Local energies of the spin-½ XY chain with a field along z

Each site n ∈ ℤ has a spin Sₙ of length ½ (ħ = 1), and

H = Σₙ [−SˣₙSˣₙ₊₁ − 0.75 SʸₙSʸₙ₊₁ − 0.25 Sᶻₙ].

Bound the ground-state energy per site, e, by Barta's inequality with Jastrow functions.

Bounds are rounded outwards (lower ones down, upper ones and ⟨H⟩ up). Gaps come from the printed bounds.

No off-diagonal element in the z basis is positive. The ground state is then nonnegative, so for any ψ > 0, e is an average of the local energy Hψ/ψ per site over configurations, and at least its minimum.

For ψ = 1 the local energy is −0.1875 on the repeated pattern ↑, 0.0625 on ↓, −0.4375 on ↑↓, −17/48 on ↑↑↓ and −0.3125 on ↑↑↑↓, and a search of all patterns finds nothing lower than −0.4375.

For ψ = Πₙ u^(Sᶻₙ) v^(2 SᶻₙSᶻₙ₊₁), lowering Sᶻₙ and lowering Sᶻₙ₊₁ multiplies ψ by u⁻² v^(−2Sᶻₙ₋₁ − 2Sᶻₙ₊₂); lowering Sᶻₙ and raising Sᶻₙ₊₁, by v^(−2Sᶻₙ₋₁ + 2Sᶻₙ₊₂) (with the values before the move).

pattern | local energy | at u = 2, v = 7/8
↑ | −0.125 − 0.0625u⁻²v⁻² | −0.1454
↓ | 0.125 − 0.0625u²v⁻² | −0.2015
↑↓ | −0.4375v² | −0.3350
↑↑↓ | −1/3 − (1/48)u⁻²v² | −0.33732
↑↑↓↓ | −(1/64)(u⁻²v² + u²v²) − 0.21875v⁻² | −0.3366

Each piece of the local energy depends on at most four consecutive spins, so a configuration is a path through overlapping words, and the lowest is a cycle. The table shows a few, including the lowest from a search of them all, the pattern ↑↑↓, so e ≥ −0.3374.

For ψ = Πₙ u^(Sᶻₙ) v^(2 SᶻₙSᶻₙ₊₁) w^(2 SᶻₙSᶻₙ₊₂), lowering Sᶻₙ and lowering Sᶻₙ₊₁ multiplies ψ by u⁻² v^(−2Sᶻₙ₋₁ − 2Sᶻₙ₊₂) w^(−2Sᶻₙ₋₂ − 2Sᶻₙ₋₁ − 2Sᶻₙ₊₂ − 2Sᶻₙ₊₃); lowering Sᶻₙ and raising Sᶻₙ₊₁, by v^(−2Sᶻₙ₋₁ + 2Sᶻₙ₊₂) w^(−2Sᶻₙ₋₂ + 2Sᶻₙ₋₁ − 2Sᶻₙ₊₂ + 2Sᶻₙ₊₃).

pattern | local energy | at u = 21/16, v = 19/25, w = 17/18
↑ | −0.125 − 0.0625u⁻²v⁻²w⁻⁴ | −0.2039
↓ | 0.125 − 0.0625u²v⁻²w⁻⁴ | −0.1093
↑↓ | −0.4375v²w⁻⁴ | −0.3176
↑↑↓ | −1/24 − (1/48)u⁻²v² − (7/24)w² | −0.3088
↑↑↓↓ | −(1/64)(u⁻²v²w⁴ + u²v²w⁴) − 0.21875v⁻²w⁴ | −0.3179
↑↑↑↓↓ | −0.025 − 0.025u⁻²w² − 0.175v⁻²w² − 0.0125u²v²w⁴ | −0.3181
↑↑↓↑↓ | −0.2 − 0.0125u⁻²v² − 0.175v²w⁻² | −0.3175

With words of six spins, the search finds no cycle below the pattern ↑↑↑↓↓, so e ≥ −0.3181.

A matrix-product state of bond dimension 32 gives e ≤ −0.2978. Each row below optimizes one factor for every product of z components of its type. The factors printed above were simplified, so a row of the same type can do better. A gap is the distance to −0.2978 as a fraction of |e| ≈ 0.2978.

products | factors | e ≥ | gap | some lowest patterns | ⟨H⟩ in ψ | time
one site | 1 | −0.4375 | 47% | ↑↓ | −0.24999 | 0.01 s
pairs, distance ≤ 1 | 2 | −0.3372 | 13% | ↑↓, ↑↑↓, ↑↑↓↓ | −0.256 | 0.01 s
pairs, distance ≤ 2 | 3 | −0.318 | 6.8% | ↑↓, ↑↑↓↓, ↑↑↑↓↓ | −0.2921 | 0.01 s
pairs, distance ≤ 3 | 4 | −0.316 | 6.1% | ↓, ↑↑↓, ↑↑↑↓↓ | −0.2949 | 0.03 s
pairs, distance ≤ 4 | 5 | −0.310 | 4.1% | ↑, ↓, ↑↑↓↑↓ | −0.2932 | 0.02 s
pairs, distance ≤ 5 | 6 | −0.310 | 4.1% | ↓, ↑↑↓↑↓, ↑↑↑↓↑↓ | −0.2952 | 0.05 s
pairs, distance ≤ 6 | 7 | −0.309 | 3.8% | ↓, ↑↑↓↑↓, ↑↑↑↓↑↓ | not computed | 0.1 s
degree ≤ 4, distance ≤ 4 | 15 | −0.3060 | 2.8% | ↓, ↑↑↑↑↓↓↓, ↑↑↑↓↑↓↓ | −0.29669 | 0.1 s
degree ≤ 4, distance ≤ 5 | 26 | −0.3048 | 2.4% | ↑, ↑↓↓↓↓↓, ↑↑↑↓↑↓↓ | −0.29723 | 0.5 s

So local energies and that state give −0.3048 ≤ e ≤ −0.2978. The lower bound comes from the optimized factors of the row “degree ≤ 4, distance ≤ 5”, by a separate certificate that is not printed. For comparison, locally translation-invariant density matrices on seven spins give e ≥ −0.3036 (0.4 s), a gap of 0.0058, which is 1.2 times narrower than the 0.0070 of local energies. Altogether, with those density matrices, −0.3036 ≤ e ≤ −0.2978.